Diffusion coefficient of an exclusion process with neighbour-dependent hopping

Each site of an infinite chain is empty (0) or holds a particle (1). Strings of adjacent sites change at these rates:
0100 ⇌ 0010: 1 both ways
0101 ⇌ 0011: 1 both ways
1100 ⇌ 1010: 1 both ways
In equilibrium the sites are independent, and 0, 1 have probabilities 3/4, 1/4. Particles are conserved, so there is no gap: if nothing else is conserved, hydrodynamics predicts that a wave of small wave number k relaxes at the rate Dk². Bound the Green–Kubo coefficient D.

Bounds are rounded outwards (lower ones down, upper ones up). Percentages come from the printed bounds, and the one after “at least” is rounded down.

The density is 1/4, and the particle number's variance per site is χ = 3/16. By the Varadhan–Spohn formula, Dχ is the infimum of ΣPc(d + δG)². The sum is over the forward moves, of probability P, rate c and particle displacement d, and δG is the change in any weighted count G of local patterns. G = 0 gives Dχ ≤ (27/256) + (9/256) + (9/256) = 45/256, so D ≤ 15/16.

Upper bounds. Let N count a pattern, with * for any site. Scaling one count optimally removes b²/A, where b = ΣPc·d·δG and A = ΣPc·δG². For G = N(1*11) − N(11*1), the flux Pc, in units of 1/65536, splits by (d, δG) as (1, −1): 1890, (1, 0): 8631, (1, 1): 972, (1, 2): 27. The distinct gains from a pattern of up to 4 sites that contains no 0, alone or less its mirror image:
G | b | A | D ≤
N(1*11) | −27/4096 | 189/8192 | 0.9275
N(1*11) − N(11*1) | −27/2048 | 0.04532 | 0.9171

Lower bounds. Take other reversible rates a, of either sign, on the same moves, such that forward minus backward rates in a window equal h(window less its last site) − h(window less its first). Then ΣPa·δG = 0 for every G, and Cauchy–Schwarz gives Dχ ≥ (ΣPad)²/Σ(Pa²/c).
With each rule padded to 4 sites, take a = 2 for 0100→0010, 1 for 0101→0011, 1 for 1100→1010. Then h = 2[*1*] − [*11] + [1*1] − [11*], where brackets test a pattern. So Dχ ≥ (9/32)²/(63/128), and D ≥ 6/7.
With each rule padded to 6 sites, take a = 5 for 001000→000100, 6 for 001001→000101, 6 for 101000→100100, 7 for 101001→100101, 3 for 001010→000110, 3 for 001011→000111, 4 for 101010→100110, 4 for 101011→100111, 3 for 011000→010100, 4 for 011001→010101, 3 for 111000→110100, 4 for 111001→110101. Then h = 5[**1**] + [**1*1] − 2[**11*] − [**111] − [*1**1] + 3[*1*1*] + [*1*11] − 2[*11**] − [*111*] − [1**1*] + [1*1**] + [11*1*] − [111**]. So Dχ ≥ (207/256)²/(8163/2048), and D ≥ 0.8748.

Optimizing over all patterns, or all such rates, within a window:
sites | independent choices of a | D ≥ | D ≤ | seconds
2 | – | – | 0.9375 | <0.01
3 | – | – | 0.9375 | <0.01
4 | 1 | 0.8571 | 0.9171 | <0.01
5 | – | – | 0.9158 | 0.01
6 | 2 | 0.8749 | 0.91540 | 0.03
7 | – | – | 0.91531 | 0.09
8 | 5 | 0.9132 | 0.91529 | 0.5
10 | 14 | 0.91474 | – | 1

So 0.91474 ≤ D ≤ 0.91529, a width of 0.060% of the upper bound. The uncorrelated estimate G = 0 is too high by at least 2.4%. With the same rates at other densities (a on 8 sites, G on 7):
density | bound from G = 0 | D ≥ | D ≤
1/28 | 0.9988 | 0.9977 | 0.9979
1/10 | 0.9900 | 0.9838 | 0.9845
1/2 | 0.7500 | 0.7122 | 0.7147
3/4 | 0.4375 | 0.4184 | 0.4191